Anisotropic two-mode Rabi model: lowest level of a sector

A doublet (σz = ±1, σ₊ = σ₋† = |↑⟩⟨↓|) couples to untruncated oscillators a and b. In units of a's quantum,
H = a†a + b†b + 0.25σz + 0.2(abσ₊ + a†b†σ₋) + 0.6(a†b†σ₊ + abσ₋).
Enclose the lowest energy E among the states that H connects to |0,0,↑⟩ (no quanta in a, none in b).

Bounds are rounded outwards (lower ones down, upper ones up). Gaps, misses and percentage errors come from the printed numbers.

abσ₋ annihilates |0,0,↑⟩, and a†b†σ₋ and a†b†σ₊ alternately generate |0,0,↑⟩, |1,1,↓⟩, |2,2,↑⟩, |3,3,↓⟩, |4,4,↑⟩, …. In this chain d(n) = ⟨n|H|n⟩ and β(n) = ⟨n−1|H|n⟩², counting sites from 0.
|2j,2j,↑⟩: d(2j) = 2j + 2j + 0.25 = 4j + 0.25, β(2j) = 0.36(2j)².
|2j+1,2j+1,↓⟩: d(2j+1) = (2j+1) + (2j+1) − 0.25 = 4j + 1.75, β(2j+1) = 0.04(2j+1)².
Thus d = 0.25, 1.75, 4.25, 5.75, 8.25, 9.75, 12.25, 13.75, … and β = 0, 0.04, 1.44, 0.36, 5.76, 1, 12.96, 1.96, ….

For any weight q > 0, a link can lower the energy by at most qψ(n)² + (β/q)ψ(n−1)², by a completed square. So H ≥ diag R, with R(n) = d(n) − q(n) − β(n+1)/q(n+1) and q(0) = 0. The weights q(2j) = 1.5(2j) and q(2j+1) = 2j+1 give
R(2j) = 4j + 0.25 − 1.5(2j) − 0.04(2j+1) = 0.92j + 0.21,
R(2j+1) = 4j + 1.75 − (2j+1) − 0.24(2j+2) = 1.52j + 0.27.
So R = 0.21, 0.27, 1.13, 1.79, 2.05, … and E ≥ R(0) = 0.21.

Now keep sites 0 to 3 exact. For the tail, q(2j) = 1.25(2j) and q(2j+1) = 1.25(2j+1) give
R(2j) = 4j + 0.25 − 1.25(2j) − 0.032(2j+1) = 1.436j + 0.218,
R(2j+1) = 4j + 1.75 − 1.25(2j+1) − 0.288(2j+2) = 0.924j − 0.076.
Beyond site 3, R(n) ≥ R(5) = 1.772 ≥ x = 0.2157, so there the pivots of H − x, eliminated inwards by p(n) = d(n) − x − β(n+1)/p(n+1), are at least q(n). From q(4) = 5, rounding down:
p(3): 5.5343 − 5.76/5 → 4.3823
p(2): 4.0343 − 0.36/4.3823 → 3.9521
p(1): 1.5343 − 1.44/3.9521 → 1.1699
p(0): 0.0343 − 0.04/1.1699 → 0.0001
All are positive, so E ≥ 0.2157. The state ψ = (100, −17, 5, −1) has Σψ² = 10315 and Σdψ² = 2500 + 505.75 + 106.25 + 5.75 = 3117.75, and the links subtract 2(1700√0.04 + 85√1.44 + 5√0.36) ≥ 890, so ⟨H⟩ ≤ (3117.75 − 890)/10315 ≤ 0.216.

The coupling lowers the level by S = d(0) − E ≈ 0.0342. Each row is a separate certificate, whose pivots keep more digits than the worked ones.
last site kept | lower (pivots) | upper (chain cut there) | gap/S | time
1 | 0.208 | 0.224 | 0.47 | 3 ms
2 | 0.21577 | 0.21602 | 0.0073 | 3 ms
3 | 0.215806 | 0.215852 | 0.0013 | 4 ms
4 | 0.21582557 | 0.21582617 | 1.8e-5 | 3 ms
5 | 0.215825698 | 0.215825785 | 2.5e-6 | 3 ms

The bound 0.21 misses by 17% of S, of which 71% is ⟨R⟩ − R(0) and 29% the dropped squares. Uncertified, ⟨a†a⟩ ≈ 0.0336, ⟨b†b⟩ ≈ 0.0336 and ⟨σz⟩ ≈ 0.943.

Second-order perturbation theory about site 0 gives 0.25 − 0.04/1.5 ≈ 0.2233, which is too high by 22% of S. Fourth order adds (0.04/1.5²)(0.04/1.5 − 1.44/4) ≈ −0.0059, and the sum, 0.2174, is too high by 4.6% of S. Without the even links (rotating-wave approximation) the lowest level is in the pair |0,0,↑⟩, |1,1,↓⟩, at 1 − √(0.75² + 0.04) ≈ 0.2238, which is too high by 23% of S.

With the couplings scaled by λ, new round weights, and the miss and S taken from each row's upper bound:
λ | bound from the least R | E | its miss/S
0.25 | 0.248000 | [0.248309, 0.248310] | 18%
0.5 | 0.242000 | [0.242942, 0.242943] | 13%
1.5 | 0.1060 | [0.1354, 0.1355] | 26%
2 | −0.450 | [−0.141, −0.140] | 79%